Certifying the spin gap of a C₁₀H₁₀ hydrocarbon with one triangle in the Pariser–Parr–Pople model

The molecule is C₁₀H₁₀, with the SMILES C=CC=CC=CC1=CC1=C. Its 10 carbons, numbered in that order, have one π orbital each, and the 10 bonds are 1–2–…–10 and 7–9. The Hamiltonian is H = −t Σ hᵢⱼ + U Σ nᵢ↑nᵢ↓ + Σ Vᵢⱼ(nᵢ − 1)(nⱼ − 1), where hᵢⱼ = Σσ (c†ᵢσ cⱼσ + h.c.) hops along a bond. Here t = 2.4 eV and U = 11.26 eV. The geometry is idealized as flat, with bonds of 1.4 Å, regular rings, radial bonds from the rings and 120° angles in the chains; 1–2–3–4, 2–3–4–5, 3–4–5–6, 4–5–6–7 and 5–6–7–9 are trans. The last sum has each pair of atoms once. At r Å apart, Vᵢⱼ is Ohno's form U/√(1 + (Ur/14.4)²) rounded to 0.01 eV, which at the shortest distances gives 7.59 eV at 1.40 Å, 5.25 eV at 2.425 Å and 4.81 eV at 2.705 Å.

For 10 π electrons in this finite lattice model, E(S) is the lowest energy with total spin S. Which spin lies lowest, and by how much?

Bounds are rounded outwards (lower ones down, upper ones up). Gaps and percentages come from the rounded numbers.

The Hückel levels are −5.632, −4.284, −3.034, −1.483, −0.528, 0.781, 2.400, 3.310, 3.883 and 4.587 eV, so 10 free electrons close a shell below a gap of 1.309 eV. Atom by atom, the frontier orbitals are (0.32, 0.07, −0.31, −0.14, 0.28, 0.20, −0.23, −0.39, 0.14, 0.66) at −0.528 eV and (0.47, −0.15, −0.42, 0.29, 0.32, −0.39, −0.20, 0.39, 0.07, −0.21) at 0.781 eV. The odd ring on atoms 7, 8 and 9 puts the graph outside Lieb's theorem. The table has the first four of the six possible spins.

S | multiplets | free electrons | E(S) ≤ (Lanczos vector)
0 | 19,404 | −29.92 | −20.868
1 | 29,700 | −28.61 | −19.902
2 | 12,375 | −24.73 | −17.074
3 | 1,925 | −18.39 | −12.576

The trial states suggest Δ = E(1) − E(0) ≈ 0.966 eV, but a positive lower bound on Δ needs a lower bound on E(1) above −20.868 eV. We minimize ⟨H⟩ over moments for which ⟨A†B⟩ is a positive semidefinite matrix, and verify the dual solution in interval arithmetic. The sector enters as ⟨A†Z⟩ = 0 for Z = Σnᵢ − 10 and the total Sᶻ − S and S⁺, which annihilate a multiplet's top state. Rung 0 draws A and B from 1, cᵢσ, nᵢ, nᵢ↑nᵢ↓, cᵢ↑cᵢ↓ and the spins Sᵢ, and each later rung adds a family, all together with adjoints, spin-rotated images and i ↔ j.

rung | added | moments | seconds | E(0) ≥ | E(1) ≥ | Δ ≥ | Δ ≤
0 | – | 335 and 615 | 0.7 | −29.385 | −28.343 | −7.475 | 9.483
1 | nᵢ↓cᵢ↑ on the 10 atoms | 470 and 885 | 1 | −24.393 | −23.394 | −2.526 | 4.491
2 | c†ᵢσ cⱼσ′ and cᵢσ cⱼσ′ on the 10 bonds | 1015 and 2351 | 12 | −21.693 | −20.643 | 0.225 | 1.791
3 | Sᶻᵢcⱼ↑ + S⁻ᵢcⱼ↓ on the 10 bonds | 1464 and 3255 | 23 | −21.551 | −20.538 | 0.330 | 1.649

Rung 2 is the first to prove Δ > 0, and the last bracket is 137% as wide as the expected gap. For the other spins, rung 1 without the condition on S⁺ gives E(S) ≥ −20.324 eV for all S ≥ 2. So the ground state is a singlet, and these bounds put every other spin at least 0.330 eV higher. The differences of each rung's two lower bounds, 0.999, 1.050 and 1.013 eV from rung 1 on, are only estimates. At rung 1, a rotation-invariant mixture with only ⟨S²⟩ ≥ 2 has 470 moments and gives E(1) ≥ −24.393 eV, a loss of 0.999 eV. Keeping Sᶻ = 1 but dropping the condition on S⁺ gives −23.394 eV, with no loss at these digits.

Some uncertified moments at rung 3, beside the trial states', are:

moment | S = 0, optimum | S = 0, trial | S = 1, optimum | S = 1, trial
⟨Sᶻ₁⟩ | 0.000 | 0.000 | 0.208 | 0.206
⟨Sᶻ₂⟩ | 0.000 | 0.000 | −0.024 | −0.055
⟨Sᶻ₃⟩ | 0.000 | 0.000 | 0.160 | 0.200
⟨Sᶻ₄⟩ | 0.000 | 0.000 | 0.023 | −0.014
⟨Sᶻ₅⟩ | 0.000 | 0.000 | 0.102 | 0.130
⟨Sᶻ₆⟩ | 0.000 | 0.000 | 0.081 | 0.074
⟨Sᶻ₇⟩ | 0.000 | 0.000 | 0.042 | 0.035
⟨Sᶻ₈⟩ | 0.000 | 0.000 | 0.232 | 0.251
⟨h₁₂⟩ | 1.567 | 1.667 | 1.392 | 1.470
⟨h₂₃⟩ | 0.981 | 0.836 | 1.123 | 1.071
⟨h₃₄⟩ | 1.395 | 1.490 | 1.109 | 1.054
⟨h₄₅⟩ | 1.083 | 0.910 | 1.302 | 1.354
⟨h₅₆⟩ | 1.370 | 1.475 | 1.053 | 0.899
⟨h₆₇⟩ | 1.033 | 0.866 | 1.271 | 1.370
⟨h₇₈⟩ | 1.370 | 1.504 | 0.897 | 0.836
⟨h₇₉⟩ | 0.587 | 0.536 | 0.720 | 0.617
electrons per orbital at −1.483 | 1.912 | 1.865 | 1.811 | 1.794
electrons per orbital at −0.528 | 1.736 | 1.762 | 1.083 | 1.071
electrons per orbital at 0.781 | 0.238 | 0.222 | 0.928 | 0.938
electrons per orbital at 2.400 | 0.060 | 0.093 | 0.141 | 0.179

For the plain Hubbard model on the same graph, in units of t, the first rungs give these lower bounds on Δ.

model | E(0) ≤ | E(1) ≤ | difference | rung 1 | rung 2
Hubbard, U = 1t | −10.119 | −9.713 | 0.406 | 0.247 | 0.298
Hubbard, U = 2t | −8.194 | −7.872 | 0.322 | −0.151 | 0.024
Hubbard, U = 4t | −5.552 | −5.332 | 0.220 | −0.667 | −0.362